How much do the electrons of Eu¹⁵⁺ repel?

Eu¹⁵⁺ (cadmium-like europium) has 48 electrons and a fixed nucleus, with H = Σᵢ(−½∇ᵢ² − 63/rᵢ) + W (continuum, nonrelativistic, atomic units), where W sums 1/rᵢⱼ over 1128 pairs. Bound ⟨W⟩ and ⟨Σ1/rᵢ⟩ in an exact ground state, of energy E.

Bounds are rounded outwards (lower ones down, upper ones up). The gap and percentages come from the printed numbers.

The Hartree–Fock determinant [Kr] 4d¹⁰ 4f² ³H gives E ≤ −10355. So for any number t, a lower bound L on H + tW gives, in the ground state, t⟨W⟩ ≥ L − E ≥ L + 10355. Smearing the 48 electrons to Gaussians of width s lowers their repulsion, and their difference from a screening charge (charges q shaped like exp(−r²/a²)) has a positive Coulomb energy. Dropping that square gives Onsager's inequality W ≥ Σᵢu(rᵢ) − D, with u(r) = maxₛ[Σq erf(r/√(a² + s²))/r − 1/(√(2π)s)] and D = ΣΣqq′/√(π(a² + a′²)). That leaves independent electrons, whose lowest levels we add up. At t = 0, (q, a) = (1.7, 0.023), (6.1, 0.068), (16.5, 0.18), (23.6, 0.51) gives D ≤ 3452.01 (the unrounded sum of self-energies near 50.1, 218, 603, 436 and cross terms near 163, 174, 88.7, 590, 316, 812). At a few radii, with one term for each Gaussian and the smeared electron's self-energy last, adding the terms as rounded:

r | best s | u(r) | screened charge 63 − ru
0.01 | 0.016 | 66 + 98 + 103 + 52 − 25 = 294 | 60.1
0.02 | 0.018 | 57 + 95 + 103 + 52 − 22 = 285 | 57.3
0.05 | 0.027 | 32.4 + 81.3 + 99.8 + 52.0 − 14.8 = 250.7 | 50.5
0.1 | 0.042 | 16.9 + 56.3 + 91.7 + 51.4 − 9.5 = 206.8 | 42.3
0.2 | 0.070 | 8.5 + 30.4 + 70.7 + 49.2 − 5.7 = 153.1 | 32.4
0.5 | 0.16 | 3.40 + 12.20 + 32.89 + 38.43 − 2.49 = 84.43 | 20.8
1 | 0.35 | 1.70 + 6.10 + 16.49 + 23.08 − 1.14 = 46.23 | 16.8

Lower bounds on the filled levels of −½∇² − 63/r + u are 1s² −1705.14, 2s² −284.18, 2p⁶ −271.96, 3s² −73.15, 3p⁶ −67.54, 3d¹⁰ −56.80, 4s² −24.09, 4p⁶ −21.81, 4d¹⁰ −17.65, 4f² −12.41, so E ≥ −7110.30 − 3452.01 ≥ −10563. That gap, 208 or 2.0% of the upper bound's size, gets divided by t, so t can't be small, while a large t distorts the atom.

The ground state's kinetic energy is |E| (virial theorem), so rescaling it gives the sharper 2|E| − t⟨W⟩ ≤ 2√(|E||L|). As |E| − √(|E||L|) grows with |E| here, 10355 may stand for |E|. The table shows both versions.

t | L | ⟨W⟩, plain | ⟨W⟩, rescaled
−1 | −14388 | ≤ 4033 | ≤ 3703
−0.95 | −14167 | ≤ 4013 | ≤ 3699
−0.7 | −13106 | ≤ 3930 | ≤ 3699
−0.5 | −12314 | ≤ 3918 | ≤ 3749
−0.3 | −11573 | ≤ 4060 | ≤ 3948
−0.2 | −11223 | ≤ 4340 | ≤ 4253
−0.1 | −10886 | ≤ 5310 | ≤ 5244
0.1 | −10256 | ≥ 990 | ≥ 992
0.2 | −9966 | ≥ 1945 | ≥ 1963
0.3 | −9691 | ≥ 2213 | ≥ 2250
0.5 | −9200 | ≥ 2310 | ≥ 2378
0.7 | −8792 | ≥ 2232 | ≥ 2324
1 | −8308 | ≥ 2047 | ≥ 2159

At t = −0.95, with u and D multiplied by 0.05, (q, a) = (1.6, 0.022), (6.1, 0.064), (16, 0.14), (24.4, 0.32) gives 0.05D ≤ 237.27 (the unrounded sum of self-energies near 2.32, 11.6, 36.5, 37.1 and cross terms near 8.14, 10.2, 6.87, 35.8, 25.7, 63.1) and, per electron, the lower bounds 1s² −1967.51, 2s² −483.07, 2p⁶ −482.29, 3s² −211.38, 3p⁶ −210.95, 3d¹⁰ −210.15, 4s² −117.74, 4p⁶ −117.50, 4d¹⁰ −117.08, 4f² −116.55, so H + tW ≥ −13929.24 − 237.27 ≥ −14167. Hence ⟨W⟩ ≤ 2(10355 − √(10355 × 14167))/(−0.95) ≤ 3699.

At t = 0.5, with u and D multiplied by 1.5, (q, a) = (2.1, 0.026), (7, 0.081), (18.7, 0.24), (15.1, 0.93) gives 1.5D ≤ 3671.56 (the unrounded sum of self-energies near 102, 362, 872, 147 and cross terms near 292, 275, 57.7, 875, 192, 498) and, per electron, the lower bounds 1s² −1627.10, 2s² −230.33, 2p⁶ −214.30, 3s² −40.23, 3p⁶ −33.69, 3d¹⁰ −21.24, 4s² −5.34, 4p⁶ −3.32, 4d¹⁰ −0.13, 5s² −0.04, so H + tW ≥ −5527.64 − 3671.56 ≥ −9200. Hence ⟨W⟩ ≥ 2(10355 − √(10355 × 9200))/0.5 ≥ 2378.

So 2378 ≤ ⟨W⟩ ≤ 3699, around the determinant's 3291. The width is 40% of that value and 6.4 times the energy gap, and rescaling removed 18% of the plain interval. The virial theorem also gives 63⟨Σ1/rᵢ⟩ = ⟨W⟩ + 2|E|, so ⟨Σ1/rᵢ⟩ is between (2378 + 20710)/63 ≥ 366 and (3699 + 21126)/63 ≤ 395. The determinant has 2 × 62.5 + 2 × 14.5 + 6 × 14.5 + 2 × 5.5 + 6 × 5.4 + 10 × 5.3 + 2 × 2.4 + 6 × 2.3 + 10 × 2.1 + 2 × 1.8 ≈ 381, subshell by subshell. The ratio of repulsion to nuclear attraction, ⟨W⟩/(⟨W⟩ + 2|E|), lies between 0.101 and 0.152.